⁴⁵Ti in the f7/2–p3/2 shell model with a surface delta force, spin 5/2

⁴⁵Ti is modelled as two protons and three neutrons outside an inert ⁴⁰Ca core, in the finite basis of the orbits 0f7/2 and 1p3/2 at ε = 0 and 2.1 MeV. They interact only through the surface delta force −4πA δ(Ω₁₂), with all radial integrals set to 1 and A = 0.7 MeV for pairs of isospin 0 and 0.5 MeV for isospin 1. Bound E, the lowest of the 170 levels with spin I = 5/2.

Bounds are rounded outwards (lower ones down, upper ones up). Gaps come from the printed numbers, and each set of other percentages is rounded to sum to 100%.

Diagonal elements of the interaction V, in MeV:
f7/2–f7/2, J = 0…7: −2.00, −1.47, −0.48, −0.69, −0.23, −0.66, −0.12, −1.14
f7/2–p3/2, J = 2…5: −0.96, −1.07, −0.09, −1.87 (T = 0) and −1.03, 0, −0.32, 0 (T = 1)
p3/2–p3/2, J = 0…3: −1.00, −0.84, −0.20, −0.84
Between J = 0 pairs in f7/2, p3/2, V ≈ [−2.00, −1.41; −1.41, −1.00].

Average over all determinants of protons (f7/2)², neutrons (f7/2)³. Pair counts times means of the unrounded V, isospin 0 then 1, are 3.375·(−0.933) + 6.625·(−0.286) for f7/2–f7/2. With Σε = 0, this centroid, taken without regard to spin, is −5.04.

H is the sum over 10 pairs of V + (ε₁ + ε₂)/4, whose lowest eigenvalues, with their (J, T), are at least −2.722 (0, 1), −2.149 (5, 0), −2.071 (3, 0) and −2.008 (1, 0). So E ≥ 10·(−2.722) ≥ −27.22. By Sasaki's bound one pair state holds at most (5 − 1)/2 = 2 pairs, so filling the multiplets gives E ≥ 6·(−2.722) + 4·(−2.149) ≥ −24.93.

Minimizing ⟨H⟩ over two-body density matrices that obey necessary conditions gives a lower bound. Coupled to good angular momentum, the matrix has 30 entries, with ⟨I²⟩ = 35/4 (which fixes the spin only on average) and ⟨T²⟩ ≥ 3/4. D, Q and G require ⟨O†O⟩ ≥ 0 for O = aa, a†a† and a†a, and T1 and T2 require ⟨O†O + OO†⟩ ≥ 0 for a†a†a† and a†a†a, in blocks labelled by the rank and isospin of O. Where a row's optimum clearly violates a block not yet imposed, one is named.
conditions | blocks, largest size | E ≥ | gap | violated eigenvalue | time
D | 12, 3 | −21.24 | 140% | G(1, 0): −0.34 | 20 ms
DQ | 24, 3 | −21.24 | 140% | G(1, 0): −0.34 | 20 ms
DG | 28, 4 | −15.89 | 61% | T2(1/2, 1/2): −0.087 | 30 ms
DQG | 40, 4 | −15.89 | 61% | T2(1/2, 1/2): −0.087 | 40 ms
+T1 | 58, 12 | −15.89 | 61% | T2(1/2, 1/2): −0.087 | 80 ms
+T2 | 79, 34 | −14.19 | 35% | – | 0.2 s
From above, diagonalization (1,161 states, 40 ms) gives −11.80. So −14.19 ≤ E ≤ −11.80 MeV, with the lower bound from the +T2 row, whose own certificate isn't printed. Gaps to that upper bound are shares of 6.76 MeV, the trial state's gain below the centroid.

In the trial state, the DQG certificate's squares make up its gap of 4.09 MeV (G 58%, D 42%). Of its 16 G blocks, these matter most. Listed, from unrounded values, are the lowest eigenvalue at the DQ optimum, the MeV lost if the block is dropped, its squares' value in the trial state, and the main transitions in its leading square.
block | eigenvalue | loss | value | transitions
(3, 0) | −0.34 | 0.72 | 1.21 | 80% f7/2→f7/2, 20% p3/2→p3/2
(5, 0) | −0.31 | 0.56 | 0.70 | 53% p3/2→f7/2, 30% f7/2→p3/2, 17% f7/2→f7/2
(1, 0) | −0.34 | 0.062 | 0.22 | 88% f7/2→f7/2, 12% p3/2→p3/2

The orbits' occupations (uncertified), and the number of pairs in the fullest J = 0 isotriplet:
optimum | f7/2 | p3/2 | pairs
DQ | 3.94 | 1.06 | 6.00
DQG | 3.81 | 1.19 | 2.12
+T1 | 3.81 | 1.19 | 2.12
+T2 | 4.01 | 0.99 | 1.69
diagonalization | 3.93 | 1.07 | 0.79

The lowest level of each of these spins, with the same H, has these two lower bounds and upper bound:
I | DQG | +T2 | E ≤
1/2 | −15.98 | −14.37 | −9.24
3/2 | −16.00 | −14.34 | −11.98
5/2 | −15.89 | −14.19 | −11.80
7/2 | −15.68 | −13.95 | −11.78
9/2 | −15.38 | −13.60 | −10.75
11/2 | −14.99 | −13.17 | −10.64
13/2 | −14.49 | −12.65 | −9.35
These figures can't order I = 1/2, 5/2, 7/2, 9/2, 11/2 or 13/2 against I = 3/2.